A static Holstein distortion of the attractive Hubbard model on the chain of linked squares at n = 3/4

Spin-½ electrons move on an infinite one-dimensional lattice with sites A, B, C, D, E, F, G and L in each cell. Each cell's bonds, with the far end's cell offset in brackets, are of two types:
  α (in squares): A–B, A–C, B–D, C–D, E–F, E–G, F–L, G–L
  β (links): D–E, L–A(1)
Coordination numbers are 3 for A, D, E and L, and 2 for B, C, F and G.

  H = −Σ_bonds t T_ij + Σ_sites U d_i,

with T_ij = Σ_σ (c†_iσ c_jσ + h.c.), n_i = n_i↑ + n_i↓ and d_i = n_i↑ n_i↓. Here t = 1 and U = −3. There are n = 3/4 electrons per site, or 6 per cell, and e is the ground-state energy per site. A static distortion adds u n_i to H on B and C, and subtracts it on F and G, at an elastic cost Ku² per site, with |u| ≤ 4. For which K does the minimum of Φ = e(u) + Ku² provably lie at u ≠ 0, and where?

Bounds on e, Φ and |u| are rounded outwards (lower ones down, upper ones up), and the limits on K down. Gaps come from the printed numbers.

Lower bounds come from Anderson's argument. In a symmetry-averaged state equivalent terms have equal means, so one cell of H − μ Σ n_i has the same mean as any cluster operator h with the same total coefficient for each type of term. That mean is at least the lowest level of h over all particle numbers. The equivalent sites are A ~ D ~ E ~ L and B ~ C ~ F ~ G. At u ≠ 0 only the symmetries that keep the distortion count, so some types split. The coefficients are optimized on the sites B0 D0 E0 F0, and then on A0 B0 C0 D0 E0 F0 G0 L0, there with T_ij and S_i·S_j allowed on further pairs (S_i the spin at i), in 3 s a point. Sites are named by position, so B1 is site B of cell 1. Upper bounds are from matrix-product states of bond dimension up to 56. The gap between the two is given relative to the energy 0.7052 that the undistorted trial state gains over uncorrelated sites, filled at random so as to minimize just the on-site terms. At u = 0 these have energy −1.1250.

At u = 0, with sites numbered from 1 as listed, the coefficients on four sites, at μ = −2.7, round to
  h = −8(T_12 + T_34)/2 − 2 T_23 − 12(d_2 + d_3)/2 − 12(d_1 + d_4)/2 + 10.8(n_2 + n_3)/2 + 10.8(n_1 + n_4)/2.
With 0, 1, 2, … electrons the lowest levels are about 0.00, 0.28, −1.914, −0.69, −1.917, 4.11, 7.69, 14.68, 19.20. The proved minimum gives e ≥ [−1.9170 − 2.7 × 6]/8 ≥ −2.2647. A separate certificate, not shown, has less rounded coefficients, and its own minimum over all particle numbers gives −2.2646.

At u = 2, the coefficients on four sites, at μ = −2.433, round to
  h = −4 T_12 − 4 T_34 − 2 T_23 − 6 d_2 − 6 d_1 − 6 d_3 − 6 d_4 + 8.866 n_1 + 0.866 n_4 + 4.866 n_2 + 4.866 n_3.
The levels are about 0.00, −1.83, −7.540, −5.79, −7.539, −2.06, −0.08, 9.36, 14.93. The proved minimum gives e ≥ [−7.5401 − 2.433 × 6]/8 ≥ −2.7673.

The table's other lower bounds, including all those on 8 sites, come from separate certificates that are not shown. Unless stated otherwise, what follows uses the better lower bound in each row.
u | lower bound, 4 sites | lower bound, 8 sites | upper bound | gap
0 | −2.2646 | −1.8762 | −1.8302 | 6.5%
0.25 | −2.2787 | −1.8874 | – | –
0.5 | −2.3155 | −1.9346 | −1.9087 | 3.7%
1 | −2.4324 | −2.1128 | −2.0930 | 2.8%
1.5 | −2.5876 | −2.3129 | −2.2967 | 2.3%
2 | −2.7673 | −2.5250 | −2.5113 | 1.9%
2.5 | −2.9630 | −2.7451 | −2.7334 | 1.7%
3 | −3.1696 | −2.9709 | −2.9608 | 1.4%
4 | −3.6038 | −3.4342 | – | –

The lattice distorts if some trial state has Φ below the lower bound at u = 0:
  u = 0.5: (−1.8762 + 1.9087)/0.5² proves it for K < 0.130
  u = 1: (−1.8762 + 2.0930)/1² proves it for K < 0.216
  u = 1.5: (−1.8762 + 2.2967)/1.5² proves it for K < 0.186
  u = 2: (−1.8762 + 2.5113)/2² proves it for K < 0.158
  u = 2.5: (−1.8762 + 2.7334)/2.5² proves it for K < 0.137
  u = 3: (−1.8762 + 2.9608)/3² proves it for K < 0.120
So u ≠ 0 for every K < 0.216. The bound from four sites would reach K < 0.077. If the trial energy at u = 0 were exact, the limit would be 0.314.

A symmetry reverses u, and e is concave in u since H is linear in it. So between grid points e lies above the chords of the lower bounds. At K = 0.17 the best trial state has Φ ≤ −2.0930 + 0.17 × 1² ≤ −1.9230.
range of u | slope of the chord | Φ is at least | verdict
0 to 0.25 | −0.0448 | −1.8792 | excluded
0.25 to 0.5 | −0.1888 | −1.8921 | excluded
0.5 to 1 | −0.3564 | −1.9428 | possible
1 to 1.5 | −0.4002 | −1.9482 | possible
1.5 to 2 | −0.4242 | −1.9304 | possible
2 to 2.5 | −0.4402 | −1.8450 | excluded
2.5 to 3 | −0.4516 | −1.6826 | excluded
3 to 4 | −0.4633 | −1.4409 | excluded
Solving for the crossings, and rounding outwards, leaves 0.7 ≤ |u| ≤ 1.58.

At K = 0.12, u = 2 gives Φ ≤ −2.0313, which leaves 1.31 ≤ |u| ≤ 2.22. At K = 0.3, u = 0.5 gives Φ ≤ −1.8337, which leaves |u| ≤ 0.91. At K = 1, u = 0 gives Φ ≤ −1.8302, which leaves |u| ≤ 0.24.